Casimir bounds for V₁₀ as a ring of 10 with second-neighbour bonds

All 10 sites are V⁴⁺ (s = 1/2). H = Σ J Sᵢ·Sⱼ over 20 bonds (model values, cm⁻¹):
J = 120 on 1–3, 1–9, 2–4, 2–10, 3–5, 4–6, 5–7, 6–8, 7–9, 8–10
J = 20 on 1–2, 1–10, 2–3, 3–4, 4–5, 5–6, 6–7, 7–8, 8–9, 9–10
Bound E₀, the lowest of its 1024 energies, by splitting H into solvable pieces.

Bounds are rounded outwards (lower ones down, upper ones up). Gaps, the slack and its shares come from the printed numbers.

If H is a sum of pieces, E₀ is at least the sum of their lowest eigenvalues. S(A) sums the spins on the sites A, so S(A)² = Σ s(s+1) + 2Σ Sᵢ·Sⱼ. Two such spins of sizes a and b, coupled to c (written a ⊗ b → c), have S(A)·S(B) = [c(c+1) − a(a+1) − b(b+1)]/2. Images are under the 20 symmetries generated by (2 10)(3 9)(4 8)(5 7) and (1 2 3 4 5 6 7 8 9 10).

Minimizing each bond, E₀ ≥ −10×20×(1/2)×(1/2 + 1) − 10×120×(1/2)×(1/2 + 1) = −1050. That would need S₁·S(2,3,9,10) = −4×0.75 = −3, below its minimum −1.5.

A star is a site with some of its neighbours. A linear program shares the couplings among stars:
  10 S₁·S(2,3,9) ≥ −10×(1/2)×(3/2 + 1) = −12.5 [20 images]
  40 S₁·S(3,9) ≥ −40×(1/2)×(1 + 1) = −40 [10 images]
Pairs in several pieces get their full J: 2×10 = 20 on 1–2; 2×40 + 4×10 = 120 on 1–3 (and pairs equivalent by symmetry). So E₀ ≥ −20×12.5 − 10×40 = −650. No weights do better: ⟨Sᵢ·Sⱼ⟩ = −0.25 on 1–2, 1–10, 2–3, 3–4, 4–5, 5–6, 6–7, 7–8, 8–9, 9–10; −0.5 on 1–3, 1–9, 2–4, 2–10, 3–5, 4–6, 5–7, 6–8, 7–9, 8–10 obeys all such inequalities at this energy. But it makes S(1,2,3)² = 2.25 + 2×(−2×0.25 − 0.5) = 0.25, below its minimum 0.75.

Adding triangles:
  55 S₁·S(3,9) ≥ −55×(1/2)×(1 + 1) = −55 [10 images]
  5 S(1,2,3)² ≥ 5×(1/2)×(3/2) = 3.75 [10 images]
Pairs in several pieces get their full J: 2×10 = 20 on 1–2; 2×55 + 10 = 120 on 1–3 (and pairs equivalent by symmetry). Subtract the squares' s(s+1) terms, 150×0.75 = 112.5. So E₀ ≥ −10×55 + 10×3.75 − 112.5 = −625. Bicliques such as S(1,2)·S(3,10) gain nothing.

S(A)², S(B)² and S(A)·S(B) commute, so mixed pieces are solvable too, bonded or not:
  (180/149) S(1,2,4)·S(3,6,9,10) + (180/149) S(1,2,4)² + (45/298) S(3,6,9,10)² is least at 3/2 ⊗ 2 → 1/2: (180/149)×(−9/2) + (180/149)×(15/4) + (45/298)×6 = 0 [20 images]
  −(720/149) S₁·S(4…8) + (120/149) S(4…8)² is least at 1/2 ⊗ 3/2 → 2: −(720/149)×(3/4) + (120/149)×(15/4) = −90/149 [10 images]
  −(260/149) S₁·S(4,5,7,8) + (65/298) S(4,5,7,8)² is least at 1/2 ⊗ 2 → 5/2: −(260/149)×1 + (65/298)×6 = −65/149 [10 images]
  (12099/298) S(1,3,5,7,9)² ≥ (12099/298)×(1/2)×(3/2) = 36297/1192; likewise S(2,4,6,8,10)²
  −(5672/149) S₁·S(5,7) + (1418/149) S(5,7)² is least at 1/2 ⊗ 1 → 3/2: −(5672/149)×(1/2) + (1418/149)×2 = 0 [10 images]
Pairs in several pieces get their full J: 2×360/149 + 4×240/149 + 6×180/149 + 2×65/149 + 2×45/149 = 20 on 1–2; 12099/149 + 2836/149 + 2×360/149 + 3×240/149 + 8×180/149 + 65/149 = 120 on 1–3; 2×360/149 + 2×240/149 + 2×180/149 + 2×65/149 + 6×45/149 − 2×260/149 − 2×720/149 = 0 on 1–4; 12099/149 + 240/149 + 4×180/149 + 65/149 + 4×45/149 − 2×260/149 − 2×720/149 − 2×5672/149 = 0 on 1–5; 8×180/149 − 2×720/149 = 0 on 1–6 (and pairs equivalent by symmetry). Subtract the squares' s(s+1) terms, (108755/149)×(3/4) = 326265/596. So E₀ ≥ −10×90/149 − 10×65/149 + 2×36297/1192 − 326265/596 = −74042/149.

Any state's mean energy bounds E₀ from above. A collinear state with 2, 3, 6, 9 down frustrates 1–10, 2–3, 4–5, 5–7, 7–8, 8–10 and gives −8×30 − 6×5 + 4×5 + 2×30 = −190. In a coupled state Sᵢ acts as gᵢS(A) (projection theorem), with g = 1 at first. Joining A to B adds the energy K times the product S(A)·S(B), where K = Σ J gᵢgⱼ over the bonds between them:
  Align S(3,9) to 1: g = 1/2.
  Align S(4,8) to 1: g = 1/2.
  S₅ with S₇, 1/2 ⊗ 1/2 → 0: product (0 − 0.75 − 0.75)/2 = −0.75, K = 120, energy −90.
  S₂ with S₁₀, 1/2 ⊗ 1/2 → 0: product (0 − 0.75 − 0.75)/2 = −0.75, K = 120, energy −90.
  S₁ with S(3,9), 1/2 ⊗ 1 → 1/2: product (0.75 − 0.75 − 2)/2 = −1, K = 2×120×(1/2) = 120, energy −120; g scales by (0.75 − 1)/0.75 = −1/3 and 4/3.
  S(1,3,9) with S(4,8), 1/2 ⊗ 1 → 1/2: product (0.75 − 0.75 − 2)/2 = −1, K = 2×20×(1/2)×(2/3) = 40/3, energy −40/3; g scales by (0.75 − 1)/0.75 = −1/3 and 4/3.
  S(1,3,4,8,9) with S₆, 1/2 ⊗ 1/2 → 0: product (0 − 0.75 − 0.75)/2 = −0.75, K = 2×120×(2/3) = 160, energy −120.
So E₀ ≤ −2×90 − 2×120 − 40/3 = −1300/3, with S = 0.

method | certified E₀ | relative gap to −468.77
20 bonds | ≥ −1050.00 | 124%
+ 110 stars | ≥ −650.00 | 39%
+ 10 triangles | ≥ −625.00 | 33%
+ 10 bicliques | ≥ −625.00 | 33%
52 pieces as above | ≥ −496.93 | 6.0%
SDP, ⟨O†O⟩ ≥ 0 for O linear in the spins (5 moments, <0.1 s) | ≥ −774.47 | 65%
SDP, O quadratic (51 moments, 0.1 s) | ≥ −483.09 | 3.1%
collinear | ≤ −190.00 | 59%
coupled | ≤ −433.33 | 7.6%
diagonalization (blocks ≤ 90, <0.1 s) | −468.78 to −468.77 | 0

Uncertified ⟨Sᵢ·Sⱼ⟩, averaged over images, in the ground state (coupled state in brackets): −0.108 (−0.067) on 1–2, −0.373 (−0.350) on 1–3. The last split's slack, −468.77 + 496.93 = 28.16, divides among its pieces by how far their means in that state (from unrounded correlations) exceed their minima:
piece | mean | minimum | share with images
−(5672/149) S₁·S(5,7) + (1418/149) S(5,7)² | 1.65 | 0 | 59%
−(720/149) S₁·S(4…8) + (120/149) S(4…8)² | 0.10 | −90/149 | 25%
(180/149) S(1,2,4)·S(3,6,9,10) + (180/149) S(1,2,4)² + (45/298) S(3,6,9,10)² | 0.12 | 0 | 9%
−(260/149) S₁·S(4,5,7,8) + (65/298) S(4,5,7,8)² | −0.22 | −65/149 | 8%
(12099/298) S(1,3,5,7,9)² | 30.47 | 36297/1192 | <0.5%
Rounding makes the shares total 101%.

Diagonalization finds S = 0 for the ground state. It puts other total spins, led by 1, above −451.63, so at least 17.14 cm⁻¹ higher.